Classical Heisenberg spins on the ruby lattice, with J₁, J₂, J₃, J₅ and J₆

The infinite ruby lattice has sites (−1,−1), (2,−1), (1,1), (3,1), (−1,2), (1,3), repeated with periods (5,0) and (0,5), with metric R² = x² + xy + y². Each site has a classical unit vector S in three dimensions, and H = Σ J Sᵢ·Sⱼ, counting each pair once, with couplings labelled by symmetry class.

class | R² | example | pairs per site
1 | 3 | (2,−1) to (1,1) | 1
2 | 4 | (1,1) to (3,1) | 1
3 | 7 | (4,−1) to (1,1) | 1
5 | 12 | (−1,−1) to (1,1) | 1/2
6 | 13 | (1,1) to (4,2) | 2

Bound the ground-state energy per site, E₀, for (J₁, J₂, J₃, J₅, J₆) = (−4, 1, 1, 1, 1), (−5, 1, 1, 2, −1), (6, −1, 3, 1, −1) and (−8, 4, 5, −2, −2).

Decimal bounds are rounded outwards (lower ones down, upper ones up). Gaps come from the printed bounds.

The Luttinger–Tisza method relaxes |S| = 1 on every site to ⟨|S|²⟩ = 1 on average. The energy is then a quadratic form in Fourier modes, so E₀ ≥ min λ(k), where λ is the lowest eigenvalue of Λ = ½ Σ J e^(ik·r), summed over the separations r from one sublattice to another. Here k·r = ux + vy, and the sublattices are those of (1,1), (1,3), (3,1), (2,−1), (−1,2) and (−1,−1). The nonzero upper entries are
Λ₁₂ = Λ₅₆ = (1/2)J₂ e^(2iv)
Λ₁₃ = Λ₄₆ = (1/2)J₂ e^(2iu)
Λ₁₄ = Λ₃₆ = (1/2)J₁ e^(i(u−2v)) + (1/2)J₆(e^(i(u+3v)) + e^(i(−4u+3v)))
Λ₁₅ = Λ₂₆ = (1/2)J₁ e^(i(−2u+v)) + (1/2)J₆(e^(i(3u+v)) + e^(i(3u−4v)))
Λ₁₆ = (1/2)J₃(e^(i(3u−2v)) + e^(i(−2u+3v))) + (1/2)J₅ e^(i(−2u−2v))
Λ₂₃ = Λ₄₅ = (1/2)J₂ e^(i(2u−2v))
Λ₂₄ = Λ₃₅ = (1/2)J₁ e^(i(u+v)) + (1/2)J₆(e^(i(u−4v)) + e^(i(−4u+v)))
Λ₂₅ = (1/2)J₃(e^(i(3u−v)) + e^(i(−2u−v))) + (1/2)J₅ e^(i(−2u+4v))
Λ₃₄ = (1/2)J₃(e^(i(−u+3v)) + e^(i(−u−2v))) + (1/2)J₅ e^(i(4u−2v))

Symmetric points of the zone, with some exact eigenvalues, are:
k₁ = (0°, 0°): (2J₂ − 2J₁ − 2J₃ − J₅ − 4J₆)/2, (2J₃ + J₅ − J₁ − J₂ − 2J₆)/2 (×2), (J₁ − J₂ − 2J₃ − J₅ + 2J₆)/2 (×2), (2J₁ + 2J₂ + 2J₃ + J₅ + 4J₆)/2
k₂ = (36°, 0°): (J₁ − J₂ − J₅ − 2J₆)/2, (J₅ + 2J₆ − J₁ − J₂)/2, and four more
k₃ = (−24°, 24°): (2J₁ − J₂ − J₃ + J₅ − 2J₆)/2, (J₃ + 2J₆ − 2J₁ − J₂ − J₅)/2, and four more

For (−4, 1, 1, 1, 1), in terms of each class's mean C = ⟨Sᵢ·Sⱼ⟩, the energy per site is E = −4C₁ + C₂ + C₃ + (1/2)C₅ + 2C₆ ≥ −17/2. A squared sum of the spins a, b, c, … of a cluster is never negative, and averaging it over the cluster's symmetry images constrains these means. Brackets give the classes of its pairs. Elaborate squares can do better than simple ones, but are listed only where they match the best bound from λ.
On the equilateral triangle a (1,1), b (3,1), c (1,3) [all pairs in class 2], ⟨|a + b + c|²⟩ = 3 + 6C₂, so L₁ = 1 + 2C₂ ≥ 0.
On the triangle a (1,1), b (4,2), c (2,4) [bc in class 2; ab, ac in 6], L₂ = ⟨|a + b + c|²⟩ = 3 + 2C₂ + 4C₆ ≥ 0.
On the rectangle a (2,−1), b (4,−1), c (1,1), d (3,1) [ac, bd in 1; ab, cd in 2; ad, bc in 3], ⟨|b + c − a − d|²⟩ = 4 − 4C₁ − 4C₂ + 4C₃, so L₃ = 1 − C₁ − C₂ + C₃ ≥ 0.
On a (1,−2), b (2,−1), c (−2,1), d (1,1) [ab, bd in 1; ac, ad, cd in a further class 4, with R² = 9; bc in 5], ⟨|3b + c − 2a − 2d|²⟩ = 18 − 24C₁ + 6C₅, so L₄ = 3 − 4C₁ + C₅ ≥ 0. So E + 11/2 = (1/2)L₁ + (1/2)L₂ + L₃ + (1/2)L₄ + (1 − C₁) ≥ 0.
In floating point, λ = −3, −4.8642, −11/2 at the symmetric points. The least found is −11/2, at k₃.
Coplanar spins at azimuth k·r + φ on the site at r (one φ for each sublattice), with k = (24°, −24°), φ = (0°, −72°, 72°, −72°, 72°, 0°), all at polar angle 90° (as whenever none is given), have C = (1, −1/2, −1/2, 1, −1/2) and E = −11/2. So E₀ = −11/2. Relative to the size of the upper bound, the gaps were 55% (bonds) and 0 (squares). The lower bound used only ⟨|S|²⟩ = 1, so it holds for every mode. The uniform mode has eigenvalue 1/2, so at magnetization M, E ≥ −11/2 + 6M², and a field h ≥ 12, which adds −hM, saturates the spins.

For (−5, 1, 1, 2, −1), E = −5C₁ + C₂ + C₃ + C₅ − 2C₆ ≥ −10.
On (1,1), (3,1), (−1,2) [ac in 1; ab in 2; bc in 6], L₅ = ⟨|a + b − c|²⟩ = 3 − 2C₁ + 2C₂ − 2C₆ ≥ 0. So E + 6 = L₃ + (1/2)L₄ + L₅ + (1/2)(1 + C₅) ≥ 0.
Here λ = −6, −4.2426, −4 at the symmetric points. The least found is −6, at k₁.
Coplanar spins with k = (0°, 0°), φ = (0°, −120°, 120°, −60°, 60°, 180°) have C = (1/2, −1/2, −1, −1, 1/2) and E = −6. So E₀ = −6. The gaps were 67% (bonds) and 0 (squares).

For (6, −1, 3, 1, −1), E = 6C₁ − C₂ + 3C₃ + (1/2)C₅ − 2C₆ ≥ −25/2.
On the sites of L₃, ⟨|a + b + c + d|²⟩ = 4 + 4C₁ + 4C₂ + 4C₃, so L₆ = 1 + C₁ + C₂ + C₃ ≥ 0.
On a (2,−1), b (1,1), c (3,1), d (1,3) [ab in 1; bc, bd, cd in 2; ac in 3; ad in 6], ⟨|a + b + c − d|²⟩ = 4 + 2C₁ − 2C₂ + 2C₃ − 2C₆, so L₇ = 2 + C₁ − C₂ + C₃ − C₆ ≥ 0. So E + 17/2 = L₆ + 2L₇ + 3(1 + C₁) + (1/2)(1 + C₅) ≥ 0.
Here λ = −17/2, −6.4039, −11/2 at the symmetric points. The least found is −17/2, at k₁.
Collinear spins with k = (0°, 0°), φ = (0°, 0°, 0°, 180°, 180°, 180°) have C = (−1, 1, −1, −1, −1) and E = −17/2. So E₀ = −17/2. The gaps were 47% (bonds) and 0 (squares).

For (−8, 4, 5, −2, −2), E = −8C₁ + 4C₂ + 5C₃ − C₅ − 4C₆ ≥ −22. Better, E + 14 = 2L₁ + 4L₃ + 2L₅ + (1 + C₃) + (1 − C₅) ≥ 0.
Here λ = −12, −12.3459, −23/2 at the symmetric points. The least found is −12.3930, at k = (23°, 0°). A grid of N steps along each reciprocal period misses at most B(2π/N)²/8, where B sums bounds on Λ's second derivatives in those phases. With B = 199/25, the grids N = 8, 64, 8192 (refined only where needed, in interval arithmetic) have the least λ = −12.3814, −12.3927, −12.39298, and so prove E₀ ≥ −13.00, −12.4023, −12.3930, in 0.4 s. The eigenvector there would need |S|² = (0.533, 0.533, 1.934, 1.934, 0.533, 0.533) on the sublattices.
Coplanar spins with k = (0°, 0°), φ = (0°, 120°, −120°, 60°, −60°, 180°) have C = (1/2, −1/2, −1, −1, 1/2) and E = −12. Noncoplanar spins with k = (23.3°, 0°), φ = (0°, 0°, 122.8°, −20.9°, 101.9°, 101.9°) and polar angles (147.1°, 32.9°, 90°, 90°, 147.1°, 32.9°) have C = (0.65277, −0.49258, −0.83612, −0.14598, 0.24461) and E ≤ −12.2055. Noncoplanar spins, optimized in the 24-site cell with periods (10,0), (0,10) (directions not listed), have C = (0.85759, −0.49894, −0.64135, 1, −0.17933) and E ≤ −12.3459. So −12.3930 ≤ E₀ ≤ −12.3459. The gaps were 78% (bonds), 13% (squares) and 0.38% (Luttinger–Tisza).